Bound states of a waveguide junction with three leads

← A →
· ↓ ·

The lettered column is 3 wide, and the row is 2 high. Each arrow continues its row or column to infinity. With hard walls, bound the eigenvalues λₙ of −∇² below the continuum.

Bounds are rounded outwards (lower ones down, upper ones up).

The leads are 2 and 3 wide, so the continuum's edge is π²/9 = 1.096623. Cutting off the leads and separating these pieces, with Neumann conditions on all sides that aren't entirely wall, can only lower any level that lies below the edge:

piece | size | hard on | levels/π²
A | 3×2 | top | 0 + (1/4)² = 1/16; too high: (1/3)² + (1/4)² = 25/144

With one value below 1/9, at most one level lies there. Hard walls around A give 13/36, too high to show binding.

Cut each lead off. A hard wall at the cut raises the levels. A Robin wall with the coefficient κ = √(t − ε), where t is that lead's threshold, can only lower any level that lies below the energy ε. With ε at the edge, finite elements (Lehmann–Goerisch from below, Ritz from above) bracket the count:

lead kept, in widths | Robin levels ≥ | hard levels ≤ | count | time
0 | 1.095, 2.839 | 3.566 | 0 to 1 | 0.2 s
1/2 | 1.164 | 1.590 | 0 | 0.2 s
3/2 | 1.123 | 1.232 | 0 | 0.2 s

So no level lies below the edge.